The best shape of cluster for the Hubbard model with exchange on the kagome strip at n = 6/5

Spin-½ electrons move on an infinite one-dimensional lattice with sites A, B, C, D and E in each cell. Each cell's bonds, with the far end's cell offset in brackets, are of three types:
  α (spokes): A–B, A–C, A–D, A–E, with t = 1, J = −1
  β (edges): B–D, C–E, with t = 0.5, J = −0.25
  γ (edges): D–B(1), E–C(1), with t = 0.5, J = −0.25
Coordination numbers are 4 for A, and 3 for B, C, D and E.

  H = Σ_bonds [−t T_ij + J S_i·S_j] + Σ_sites U d_i,

with T_ij = Σ_σ (c†_iσ c_jσ + h.c.), n_i = n_i↑ + n_i↓, d_i = n_i↑ n_i↓ and S_i the spin at i. Here U = 4. There are n = 6/5 electrons per site, or 6 per cell, and e is the ground-state energy per site.

Which of these clusters of six sites gives the highest lower bound on e? Sites are named by position, so B1 is site B of cell 1.
  (a) A0 D0 B1 D1 B2 D2
  (b) A0 D0 B1 D1 A2 B2
  (c) A0 D0 E0 B1 D1 B2
  (d) A0 D0 E0 B1 C1 D1
  (e) B0 D0 A1 B1 D1 B2
  (f) A0 B0 D0 E0 B1 C1
  (g) A0 B0 D0 E0 A1 B1
  (h) A0 B0 D0 A1 B1 D1
  (i) A0 B0 C0 D0 E0 B1

Bounds are rounded outwards (lower ones down, upper ones up). Gaps come from the printed numbers.

Averaging a ground state over the lattice's symmetries keeps its energy and gives equivalent terms equal means. The equivalent sites are B ~ C ~ D ~ E. So if a cluster operator h has the same total coefficient, for each type of term, as one cell of H − μ Σ n_i, then 5e − 6μ = ⟨h⟩, which is at least the lowest level λ of h over all sectors of particle number and Sᶻ. Each bound has its own best μ, and a cluster's means refer to a mixture of the lowest states of h with the right density. A cell has four α bonds, two β bonds and two γ bonds, so with the sites numbered as listed, equal weights are:
cluster | bonds | shape | weight of a bond (α, β, γ) | of a site (A, B)
(a) | α 12, β 34 56, γ 23 45 | path | 4, 1, 1 | 1, 4/5
(b) | α 12 56, β 34, γ 23 46 | path | 2, 2, 1 | 1/2, 1
(c) | α 12 13, β 45, γ 24 56 | path | 2, 2, 1 | 1, 4/5
(d) | α 12 13, β 46, γ 24 35 | path | 2, 2, 1 | 1, 4/5
(e) | α 34 35, β 12 45, γ 24 56 | triangle, three dangling sites | 2, 1, 1 | 1, 4/5
(f) | α 12 13 14, β 23, γ 35 46 | triangle, three dangling sites | 4/3, 2, 1 | 1, 4/5
(g) | α 12 13 14 56, β 23, γ 36 | triangle, three dangling sites | 1, 2, 2 | 1/2, 1
(h) | α 12 13 45 46, β 23 56, γ 35 | two triangles | 1, 1, 2 | 1/2, 1
(i) | α 12 13 14 15, β 24 35, γ 46 | two triangles, one dangling site | 1, 1, 2 | 1, 4/5

Upper bounds come from trial states. Uncorrelated sites, filled at random so as to minimize just the on-site terms, have energy 0.8. A Hartree–Fock state (local spins up to 0.41, a net spin of 0.25 per site) gives e ≤ 0.2124. Matrix-product states of bond dimension 16, 40 and 100 give e ≤ 0.1954, 0.1937 and 0.1934. A gap is the distance from a lower bound to 0.1934, relative to the energy 0.8 − 0.1934 = 0.6066 gained over the uncorrelated sites.

Each bound is at its best μ. N lists the particle numbers in one optimal mixture, with uncertified probabilities.
cluster | equal weights | optimized weights | gap | N | seconds
(a) | −0.3726 | −0.1993 | 65% | 7 (0.77), 8 (0.23) | 0.7
(b) | −0.2257 | −0.1923 | 64% | 7 (0.97), 8 (0.03) | 0.4
(c) | −0.1657 | −0.1046 | 49% | 6 (0.01), 7 (0.77), 8 (0.22) | 0.7
(d) | −0.1646 | −0.1014 | 49% | 7 (0.79), 8 (0.21) | 0.6
(e) | −0.0069 | 0.0862 | 18% | 6 (0.024), 7 (0.762), 8 (0.214) | 1
(f) | 0.0427 | 0.1037 | 15% | 7 (0.80), 8 (0.20) | 0.9
(g) | 0.0302 | 0.1122 | 13% | 7 (0.78), 8 (0.22) | 1
(h) | 0.0823 | 0.1154 | 13% | 7 (0.79), 8 (0.21) | 0.5
(i) | 0.0820 | 0.1296 | 11% | 7 (0.81), 8 (0.19) | 0.6

Cluster (i) is best after optimization, while with equal weights (h) is best. Here a cluster with more bonds always gives the better optimized bound. Reweighting helps (a) most, by 0.1733.

The weights of (a), at μ = 3.44, round to
  h = −4 T_12 − 0.9 T_34 − 0.1 T_56 − 0.87 T_23 − 0.13 T_45 − 4 S_1·S_2 − 0.39 S_3·S_4 − 0.11 S_5·S_6 − 0.33 S_2·S_3 − 0.17 S_4·S_5 + 4 d_1 + 11.77 d_2 + 2.33 d_3 + 1.43 d_4 + 0.32 d_5 + 0.15 d_6 − 3.44 n_1 − 9.93 n_2 − 2.04 n_3 − 1.37 n_4 − 0.28 n_5 − 0.14 n_6.
With 0, 1, 2, … electrons the lowest levels are about 0.00, −11.90, −16.80, −19.38, −21.03, −21.38, −21.56, −21.637, −21.634, −21.51, −21.09, −19.74, −14.40. The proved minimum gives e ≥ [−21.6373 + 3.44 × 6]/5 ≥ −0.1995. A separate certificate, not shown, has less rounded coefficients, and its own minimum over all particle numbers gives −0.1993.

The weights of (h), at μ = 2.97, round to
  h = −1.03(T_12 + T_46)/2 − 2.97(T_13 + T_45)/2 − (T_23 + T_56)/2 − T_35 − 0.73(S_1·S_2 + S_4·S_6)/2 − 3.27(S_1·S_3 + S_4·S_5)/2 − 0.5(S_2·S_3 + S_5·S_6)/2 − 0.5 S_3·S_5 + 4(d_1 + d_4)/2 + 1.93(d_2 + d_6)/2 + 14.07(d_3 + d_5)/2 − 2.97(n_1 + n_4)/2 − 1.35(n_2 + n_6)/2 − 10.53(n_3 + n_5)/2.
The levels are about 0.00, −6.75, −11.96, −14.32, −16.16, −16.83, −17.195, −17.244, −17.243, −16.40, −15.51, −13.22, −9.70. The proved minimum gives e ≥ [−17.2444 + 2.97 × 6]/5 ≥ 0.1151. A separate certificate with less rounded coefficients gives 0.1154.

For (i), at μ = 3.44, h is the sum over rows of the coefficient times the average of the operators.
operators | equal share | mean at equal shares (uncertified) | optimized coefficient, rounded
T_ij on α bonds, total −4:
  T_12 | 1/4 | 0.81 | −0.82
  T_13, T_15 | 1/2 | 0.79 | −1.53
  T_14 | 1/4 | 0.74 | −1.65
T_ij on β bonds, total −1:
  T_24 | 1/2 | 0.50 | −0.68
  T_35 | 1/2 | 0.45 | −0.32
d_i on B, C, D and E, total 16:
  d_2 | 1/5 | 0.22 | 2.01
  d_3, d_5 | 2/5 | 0.24 | 2.06
  d_4 | 1/5 | 0.24 | 9.56
  d_6 | 1/5 | 0.22 | 2.37
S_i·S_j on α bonds, total −4:
  S_1·S_2 | 1/4 | −0.07 | −0.81
  S_1·S_3, S_1·S_5 | 1/2 | −0.05 | −1.32
  S_1·S_4 | 1/4 | −0.04 | −1.87
S_i·S_j on β bonds, total −0.5:
  S_2·S_4 | 1/2 | 0.03 | −0.73
  S_3·S_5 | 1/2 | 0.13 | 0.23
n_i on B, C, D and E, total −13.76:
  n_2 | 1/5 | 1.20 | −1.69
  n_3, n_5 | 2/5 | 1.22 | −1.98
  n_4 | 1/5 | 1.14 | −7.78
  n_6 | 1/5 | 1.16 | −2.31
The terms that leave no choice add −T_46 + 4 d_1 − 0.5 S_4·S_6 − 3.44 n_1.
The levels are about 0.00, −8.61, −12.84, −15.49, −17.51, −18.90, −19.76, −19.992, −19.992, −19.66, −19.21, −17.65, −14.40. The proved minimum gives e ≥ [−19.9919 + 3.44 × 6]/5 ≥ 0.1296. Equal weights let ⟨S_3·S_5⟩ exceed ⟨S_2·S_4⟩ by 0.10, and the optimum brings both to about 0.05.

The gap 0.0638 of (i) splits among the terms of H by the difference of their uncertified means:
term | coefficient per site | mean in the bound | in the best trial state | part of the gap
T_ij on α bonds | −0.8 | 0.79293 | 0.77527 | 0.014
T_ij on β bonds | −0.2 | 0.49684 | 0.37699 | 0.024
T_ij on γ bonds | −0.2 | 1.05491 | 0.51666 | 0.108
d_i on A | 0.8 | 0.31556 | 0.32343 | 0.006
d_i on B, C, D and E | 3.2 | 0.23307 | 0.21448 | −0.059
S_i·S_j on α bonds | −0.8 | −0.05744 | −0.05420 | −0.003
S_i·S_j on β bonds | −0.1 | 0.04505 | 0.11784 | −0.007
S_i·S_j on γ bonds | −0.1 | −0.34645 | −0.15639 | −0.019

Two shapes can share H, each adding its own λ. Pairing (i) with (h) gives 0.1342 and with (g) 0.1297, and pairing it with (a), (b), (c), (d), (e) or (f) gains nothing at this precision.

Result: 0.1342 ≤ e ≤ 0.1934, a gap of 9.8%. The lower bound comes from pairing (i) with (h), by a separate certificate that is not shown. The best mean-field energy found, 0.2124, is too high by 0.0190 to 0.0782.

With U and J set to zero, the optimized bounds become (a) −1.8241, (b) −1.8170, (c) −1.5923, (d) −1.5864, (e) −1.2812, (f) −1.1751, (g) −1.1953, (h) −1.2470 and (i) −1.1618, so the lead is unchanged.